An expectation value from energy bounds for a Hulthén potential with exponential terms

(a) A particle in three dimensions has H = −∇² + V with V = −2/(e^r − 1) − 10e^(−r) (ħ²/2m = 1). E₀ is its lowest energy. Enclose ⟨1 − e^(−r)⟩₀, the average in the eigenstate of energy E₀.
(b) As in (a), with V = −4/(e^r − 1) − 10e^(−r).

Bounds are rounded outwards (lower ones down, upper ones up). Gaps and percentages come from the rounded numbers as printed.

(a) The ground state has no node, so work among s states. On u = rψ, with u(0) = 0, H acts as −u″ + Vu. Put z = 1 − e^(−r) ∈ (0, 1), so that z′ = 1 − z and V = −2/z − 8 + 10z.

If H + λO ≥ e, then E₀ + λ⟨O⟩₀ ≥ e. With an upper bound on E₀, each sign of λ bounds ⟨O⟩₀ from one side. Here O = z. Take u = (1 + 5z/3)φ with φ = z e^(−11r/6), so that u′/φ = 1/z + 1/2 − 115z/18. Averaging over the normalized φ², ⟨zⁿ⁺¹⟩/⟨zⁿ⟩ = 3(n + 3)/(3n + 20), so ⟨1/z²⟩ = 119/9, ⟨1/z⟩ = 17/6, ⟨z⟩ = 9/20, ⟨z²⟩ = 27/115 and ⟨z³⟩ = 81/598. Then
  norm = ⟨1 + 10z/3 + 25z²/9⟩ = 1 + 3/2 + 15/23 = 145/46
  kinetic = ⟨1/z² + 1/z − 451/36 − 115z/18 + 13225z²/324⟩ = 119/9 + 17/6 − 451/36 − 23/8 + 115/12 = 737/72
  potential = ⟨−2/z − 44/3 − 200z/9 + 100z²/9 + 250z³/9⟩ = −17/3 − 44/3 − 10 + 60/23 + 1125/299 = −21494/897
and E₀ ≤ (737/72 − 21494/897)/(145/46) < −4.354. That decimal is used below.

For real W(r), integrating ‖u′ + Wu‖² by parts gives H = A†A + U, with A = d/dr + W and U = V + W′ − W² (it is enough to treat u that vanish near r = 0). As A†A ≥ 0, H ≥ inf U, and a number lies under U if the difference can be written with no negative term.

With λ = 3/2, V becomes −2/z − 8 + 23z/2. For W = −1/z + 42/25 + 8z/5,
  W′ = 1/z² − 1/z + 8/5 − 8z/5 and W² = 1/z² − 84/(25z) − 236/625 + 672z/125 + 64z²/25
  U = 9/(25z) − 3764/625 + 1131z/250 − 64z²/25
  z(U + 2339/625) = 9/25 − 57z/25 + 1131z²/250 − 64z³/25 = (64/25)(z − 3/8)²(1 − z) + 11z²/250 ≥ 0
so H + (3/2)O ≥ −2339/625 > −3.743. Hence ⟨O⟩₀ ≥ (−2339/625 + 4.354)/(3/2) = 1529/3750 > 0.407.

With λ = −3/2, V becomes −2/z − 8 + 17z/2. For W = −1/z + 8/5 + 33z/25,
  W′ = 1/z² − 1/z + 33/25 − 33z/25 and W² = 1/z² − 16/(5z) − 2/25 + 528z/125 + 1089z²/625
  U = 1/(5z) − 33/5 + 739z/250 − 1089z²/625
  z(U + 521/100) = 1/5 − 139z/100 + 739z²/250 − 1089z³/625 = (z − 1/3)²(2243/1250 − 1089z/625) + (7/11250 − z/7500) ≥ 0
so H − (3/2)O ≥ −521/100 = −5.21. Hence ⟨O⟩₀ ≤ (−521/100 + 4.354)/(−3/2) = 214/375 < 0.571.

So 0.407 ≤ ⟨1 − e^(−r)⟩₀ ≤ 0.571, a gap of 94% of the observable's standard deviation (0.174). Numerically (uncertified) ⟨1 − e^(−r)⟩₀ ≈ 0.5058. On the same scale the lower bound misses it by 57%, and the upper by 37%.

(b) Put z = 1 − e^(−r) ∈ (0, 1), so that z′ = 1 − z and V = −4/z − 6 + 10z.

Take u = (1 + z)φ with φ = z e^(−5r/2), so that u′/φ = 1/z − 3/2 − 9z/2. Averaging over the normalized φ², ⟨zⁿ⁺¹⟩/⟨zⁿ⟩ = (n + 3)/(n + 8), so ⟨1/z²⟩ = 21, ⟨1/z⟩ = 7/2, ⟨z⟩ = 3/8, ⟨z²⟩ = 1/6 and ⟨z³⟩ = 1/12. Then
  norm = ⟨1 + 2z + z²⟩ = 1 + 3/4 + 1/6 = 23/12
  kinetic = ⟨1/z² − 3/z − 27/4 + 27z/2 + 81z²/4⟩ = 21 − 21/2 − 27/4 + 81/16 + 27/8 = 195/16
  potential = ⟨−4/z − 14 − 6z + 14z² + 10z³⟩ = −14 − 14 − 9/4 + 7/3 + 5/6 = −325/12
and E₀ ≤ (195/16 − 325/12)/(23/12) = −715/92 < −7.771.

With λ = 3, V becomes −4/z − 6 + 13z. For W = −1/z + 21/8 + 59z/40,
  W′ = 1/z² − 1/z + 59/40 − 59z/40 and W² = 1/z² − 21/(4z) + 1261/320 + 1239z/160 + 3481z²/1600
  U = 1/(4z) − 2709/320 + 121z/32 − 3481z²/1600
  z(U + 3221/480) = 1/4 − 337z/192 + 121z²/32 − 3481z³/1600 = (z − 1/3)²(21503/9600 − 3481z/1600) + (291/3200)(z − 1/9)² ≥ 0
so H + 3O ≥ −3221/480 > −6.711. Hence ⟨O⟩₀ ≥ (−3221/480 + 715/92)/3 = 11717/33120 > 0.353.

With λ = −3, V becomes −4/z − 6 + 7z. For W = −1/z + 127/50 + 23z/25,
  W′ = 1/z² − 1/z + 23/25 − 23z/25 and W² = 1/z² − 127/(25z) + 11529/2500 + 2921z/625 + 529z²/625
  U = 2/(25z) − 24229/2500 + 879z/625 − 529z²/625
  z(U + 227/25) = 2/25 − 1529z/2500 + 879z²/625 − 529z³/625 = (z − 3/10)²(52511/59375 − 529z/625) + (841/59375)(z − 49/290)² ≥ 0
so H − 3O ≥ −227/25 = −9.08. Hence ⟨O⟩₀ ≤ (−227/25 + 715/92)/(−3) = 1003/2300 < 0.437.

So 0.353 ≤ ⟨1 − e^(−r)⟩₀ ≤ 0.437, a gap of 52% of the observable's standard deviation (0.162). Numerically (uncertified) ⟨1 − e^(−r)⟩₀ ≈ 0.4108. On the same scale the lower bound misses it by 36%, and the upper by 16%.